Building a superpotential for a charge screened by an exponential cloud, one function at a time

In the continuum in three dimensions, H = −½∇² + V(r) in atomic units, with V(r) = −(1/r + 0.005)e^(−0.01r). Bound the lowest level E with ℓ = 2 and with ℓ = 4 by factorizing H. Errors are relative to the binding energy.

Bounds are rounded outwards (lower ones down, upper ones up). Errors come from the printed numbers, unless stated otherwise; those marked "under" are worst cases, rounded up.

For ℓ = 2 and any φ(r), let A = d/dr − 3/r + φ. On reduced radial functions H = ½A†A + L, where L = V + ½(φ′ + 6φ/r − φ²), so E ≥ inf L (Barta), as A†A ≥ 0. If the solution of Au = 0 has a finite norm and energy, it gives the upper bound ⟨L⟩. Maximizing inf L is a convex problem. Of 27 candidate terms, each step adds the one that does best and can be rounded and proved in interval arithmetic, with near ties going to the shorter formula. A few of the others, picked by rank, are compared with it, using unrounded and uncertified optima. The tables give each step's bounds, L at a few radii, and the time to round and prove the lower bound. Errors are measured from the middle of the node count's interval.

1. Alone, 1/(50 + r) leaves an error of 5.8%. Using e^(−0.02r) instead would make it 1.2 times as large, and using a constant instead would make it 1.8 times as large. With φ = 20/(50 + r), L = −e^(−0.01r)/r − 0.005e^(−0.01r) + 60/(r(50 + r)) − 210/(50 + r)² ≥ −0.0535, tightest at r ≈ 9.2. Here u = r³ (50 + r)⁻²⁰.
2. Adding r e^(−0.0004r²) removes 98% of the error. That gain would be 99.8% as large with r/(2500 + r²), 92% with e^(−0.05r) and under 1% with 1/r. With φ = 16.97/(50 + r) + 0.00527r e^(−0.0004r²), L = 0.018445e^(−0.0004r²) − 0.000002108r²e^(−0.0004r²) − 0.00001388645r²e^(−0.0008r²) − e^(−0.01r)/r − 0.005e^(−0.01r) + 50.91/(r(50 + r)) − 0.0894319r e^(−0.0004r²)/(50 + r) − 152.47545/(50 + r)² ≥ −0.050638, tightest at r ≈ 7.3. Here u = r³ (50 + r)^(−16.97) exp(6.5875e^(−0.0004r²)).
3. Adding a constant removes 95% of the error. That gain would be 85% as large with r e^(−0.5r), 69% with 1/(20 + r) and under 1% with 1/r. With φ = 0.8/(50 + r) + 0.00024r e^(−0.0004r²) + 0.317656, φ′ = −0.8/(50 + r)² + 0.000000192(1250 − r²)e^(−0.0004r²) and L ≥ −0.0505693, tightest at r ≈ 7.5 and 19.
4. Adding r e^(−0.5r) removes 86% of the error. That gain would be 94% as large with r/(4 + r²). With φ = 0.79/(50 + r) + 0.000232r e^(−0.0004r²) + 0.317901 − 0.000235r e^(−0.5r), φ′ = −0.79/(50 + r)² + 0.0000001856(1250 − r²)e^(−0.0004r²) + 0.0001175(r − 2)e^(−0.5r) and L ≥ −0.05056592, tightest at r ≈ 4.0, 8.4 and 16.

A validated node count gives −0.0505653797 < E < −0.0505653796.
step | lower | error | upper | error | L(3) | L(6.5) | L(10) | L(15) | L(20) | time
1 | −0.0535 | 5.8% | −0.05027 | 0.58% | −0.0257 | −0.0513 | −0.0533 | −0.0498 | −0.0450 | 10 ms
2 | −0.050638 | 0.14% | −0.05056507 | 0.00061% | −0.04923 | −0.050624 | −0.050596 | −0.050605 | −0.050591 | 50 ms
3 | −0.0505693 | 0.0078% | −0.05056537895 | 1.4×10⁻⁶% | −0.0504904 | −0.0505682 | −0.0505673 | −0.0505671 | −0.0505688 | 50 ms
4 | −0.05056592 | 0.0011% | −0.05056537943 | under 6×10⁻⁷% | −0.05056271 | −0.05056565 | −0.05056576 | −0.05056577 | −0.05056375 | 0.1 s

Refitting without one term multiplies the final unrounded error by 9400 (1/(50 + r)), 140 (r e^(−0.0004r²)), 25 (a constant) and 7.2 (r e^(−0.5r)). At step 4 the dual optimum (uncertified), the lowest-energy distribution that these terms can't rule out, puts probabilities 0.082, 0.623 and 0.295 at r ≈ 3.98, 8.62 and 16.3. Its ⟨r⟩ ≈ 10.5 and ⟨V⟩ ≈ −0.106 compare with the true 10.5 and −0.106.

For ℓ = 4, L = V + ½(φ′ + 10φ/r − φ²).

1. Alone, 1/(100 + r) leaves an error of 5.3%. Using e^(−0.01r) instead would make it 1.2 times as large, and using 1/√r instead would make it 2.7 times as large. With φ = 25/(100 + r), L = −e^(−0.01r)/r − 0.005e^(−0.01r) + 125/(r(100 + r)) − 325/(100 + r)² ≥ −0.01585, tightest at r ≈ 25. Here u = r⁵ (100 + r)⁻²⁵.
2. Adding r/(10000 + r²) removes 99% of the error. That gain would be 99.7% as large with r e^(−0.0001r²). With φ = 20.44/(100 + r) + 15.33r/(10000 + r²), L = −e^(−0.01r)/r − 0.005e^(−0.01r) + 102.2/(r(100 + r)) + 84.315/(10000 + r²) − 219.1168/(100 + r)² − 313.3452r/((100 + r)(10000 + r²)) − 132.83445r²/(10000 + r²)² ≥ −0.01507, tightest at r ≈ 20 and 38. Here u = r⁵ (100 + r)^(−20.44) (10000 + r²)^(−7.665).
3. Adding a constant removes 72% of the error. That gain would be 74% as large with r/(400 + r²). With φ = 3/(100 + r) + 1.95r/(10000 + r²) + 0.17098, L = 0.8549/r − 0.0146170802 − e^(−0.01r)/r − 0.005e^(−0.01r) + 15/(r(100 + r)) − 0.51294/(100 + r) + 10.725/(10000 + r²) − 0.333411r/(10000 + r²) − 6/(100 + r)² − 5.85r/((100 + r)(10000 + r²)) − 3.85125r²/(10000 + r²)² ≥ −0.015062, tightest at r ≈ 22 and 48.

A validated node count gives −0.0150588338 < E < −0.0150588336.
step | lower | error | upper | error | L(10) | L(19) | L(27) | L(36) | L(50) | time
1 | −0.01585 | 5.3% | −0.01494 | 0.79% | −0.00823 | −0.01532 | −0.01579 | −0.01491 | −0.01294 | 10 ms
2 | −0.01507 | 0.074% | −0.015058774 | 0.00040% | −0.014810 | −0.015069 | −0.015063 | −0.015069 | −0.015011 | 40 ms
3 | −0.015062 | 0.021% | −0.0150588312 | 0.000017% | −0.0149823 | −0.0150606 | −0.0150605 | −0.0150597 | −0.0150619 | 70 ms

At step 3 the dual optimum (uncertified), the lowest-energy distribution that these terms can't rule out, puts probabilities 0.748 and 0.252 at r ≈ 21.7 and 46.1. Its ⟨r⟩ ≈ 27.8 and ⟨V⟩ ≈ −0.0350 compare with the true 27.6 and −0.0349.

These factorizations alone put the excitation energy between 0.0355033 and 0.0355071.